The saturation field of the two-orbital Kanamori model on the tetragonal lattice

Spin-½ electrons move on an infinite three-dimensional lattice. Each site i also has a second orbital, labelled i′. The bond vectors, in the lattice basis, are of two types:
  α (in the layers): (1,0,0), (0,1,0), with t = 1, t′ = 0.5
  β (between layers): (0,0,1), with t = 0.8, t′ = 0.4
Each site has six bonds.

  H = Σ_bonds [−t T_ij − t′ T_i′j′] + Σ_sites [U d_i + U₂ d_i′ + ε′ n_i′ + U′ n_i n_i′ − J_H(2 S_i·S_i′ + (1/2) n_i n_i′ − P_ii′)],

with T_ij = Σ_σ (c†_iσ c_jσ + h.c.), n_i = n_i↑ + n_i↓, d_i = n_i↑ n_i↓, S_i the spin at i and P_ij = c†_i↑ c†_i↓ c_j↓ c_j↑ + h.c. Here U = 4, U₂ = 4, ε′ = 1, U′ = 2 and J_H = 1. There are n = 2 electrons per site. A field adds −ω times the total Sᶻ. What is the least ω = ω_c at which the state with all spins up is a ground state?

Bounds are rounded outwards (lower ones down, upper ones up), and Lanczos's values of Δ up. Percentages come from the printed bounds.

A lower bound on ω_c. The polarized state cannot hop, and is an eigenstate of H with energy 2 per site. If one flipped spin changes H by Δ, a dilute gas of them wins for ω < −Δ. Apply 4 S⁻_i + S⁻_i′, summed over the cells R with phase exp(ik·R) at k = (π, π, π). Lanczos's recursion from this state has the diagonal elements 9/17, ≈5.1826, ≈5.0521, ≈4.8141, ≈5.1307 and squared couplings 30297/1445, ≈29.993, ≈33.622, ≈30.406. Numbers marked ≈ are rounded from exact fractions, which the later steps use. Two vectors give Δ ≤ −2.2801, and further ones −3.5103, −4.3486 and −4.8700.
A larger basis has every configuration, up to translation, that H reaches in a few steps from a flip within one site. With 100 of them, the lowest Δ is about 0.000 at k = (0, 0, 0), −0.330 at (0, 0, π/2), −0.673 at (0, 0, π), −1.062 at (0, π, 0), −2.097 at (0, π, π), −2.576 at (π, π, 0) and −3.564 at (π, π, π). At k = (π, π, π) the proved bounds are:
steps | configurations | ω_c is at least
1 | 28 | 2.2880
2 | 100 | 3.5643
3 | 252 | 4.4000
4 | 516 | 4.9210
The flip can also fall apart. A hole at k = (π, π, π) changes H by at most −6.6000, and a distant down electron at k = (0, 0, 0) by at most 0.4000, so ω_c ≥ 6.2, which is better.

An upper bound. Spread the terms of one cell of H − ωSᶻ − μ Σ (n_i + n_i′) over equivalent places in a cluster operator h, or in several (I, II, …). The whole is then a positive sum of symmetric copies of these, so if all spins up is lowest in each, it is an exact ground state. The table has the least ω for which this was proved, with each type of term's total shared equally and with the shares optimized. In equal sharing, each of several clusters counts once for every symmetric copy that it has per cell. Sites are named by position, so 100 is the site at (1,0,0).
row | sites | bonds | equal weights | optimized | excess over 6.2 | seconds
(a) | 000 010; 000 001 | 1α; 1β | 9.242 | 8.460 | 36% | 0.2
(b) | 000 001 010 | 1α 1β | 9.947 | 7.823 | 26% | 0.9
(c) | 000 001 010 011 | 2α 2β | 7.558 | 7.558 | 22% | 7
(d) | 000 001 010 100 | 2α 1β | 9.615 | 7.480 | 21% | 16

Row (a), with sites numbered from 1 as listed, has bonds α 12 in I and β 12 in II. At ω = 8.47 and μ = 4.549, take
  h on I = −2 T_12 − T_1′2′ + 0.667(P_11′ + P_22′)/2 − 1.403(S_1·S_1′ + S_2·S_2′)/2 + 2.859(d_1 + d_2)/2 + 2.918(d_1′ + d_2′)/2 + 0.92(n_1 n_1′ + n_2 n_2′)/2 − 2.367(n_1′ + n_2′)/2 − 3.113(n_1 + n_2)/2 − 6.061(Sᶻ_1 + Sᶻ_2)/2 − 5.976(Sᶻ_1′ + Sᶻ_2′)/2.
  h on II = −0.8 T_12 − 0.4 T_1′2′ + 0.333(P_11′ + P_22′)/2 − 0.597(S_1·S_1′ + S_2·S_2′)/2 + 1.141(d_1 + d_2)/2 + 1.082(d_1′ + d_2′)/2 + 0.58(n_1 n_1′ + n_2 n_2′)/2 − 1.182(n_1′ + n_2′)/2 − 1.436(n_1 + n_2)/2 − 2.409(Sᶻ_1 + Sᶻ_2)/2 − 2.494(Sᶻ_1′ + Sᶻ_2′)/2.
All spins up has −10.92925 and −4.63875. With Sᶻ lower by ½, 1, 3/2, … the lowest levels exceed that by about 0.02, 0.004, 1.22, 1.57, 4.21, 5.98, 9.03, 12.04 on I; 0.02, 0.001, 0.46, 0.65, 1.70, 2.49, 3.72, 4.90 on II. So ω_c ≤ 8.47. The table's 8.460 has a separate certificate, not shown, with less rounded coefficients.

Row (c) has bonds α 13 24, β 12 34. At ω = 7.56 and μ = 3.9, take
  h = −2(T_13 + T_24)/2 − (T_1′3′ + T_2′4′)/2 − 0.8(T_12 + T_34)/2 − 0.4(T_1′2′ + T_3′4′)/2 + (P_11′ + P_22′ + P_33′ + P_44′)/4 − 2(S_1·S_1′ + S_2·S_2′ + S_3·S_3′ + S_4·S_4′)/4 + 4(d_1 + d_2 + d_3 + d_4)/4 + 4(d_1′ + d_2′ + d_3′ + d_4′)/4 + 1.5(n_1 n_1′ + n_2 n_2′ + n_3 n_3′ + n_4 n_4′)/4 − 2.9(n_1′ + n_2′ + n_3′ + n_4′)/4 − 3.9(n_1 + n_2 + n_3 + n_4)/4 − 7.56(Sᶻ_1 + Sᶻ_2 + Sᶻ_3 + Sᶻ_4)/4 − 7.56(Sᶻ_1′ + Sᶻ_2′ + Sᶻ_3′ + Sᶻ_4′)/4.
All spins up has −13.36. The levels exceed that by about 0.07, 0.0007, 0.63, 1.03, 1.69, 2.15, 2.94, 3.58, 4.83, 5.93, 7.36, 8.59, 10.08, 11.34, 13.30, 15.12. So ω_c ≤ 7.56. The table's 7.558 has a separate certificate.

Row (d) is best, and equal weights reach only 7.558. Result: 6.2 ≤ ω_c ≤ 7.48. So no larger complex can lie more than 1.28 per flip below the best of the trial states. The upper bound comes from row (d), by a separate certificate that is not shown.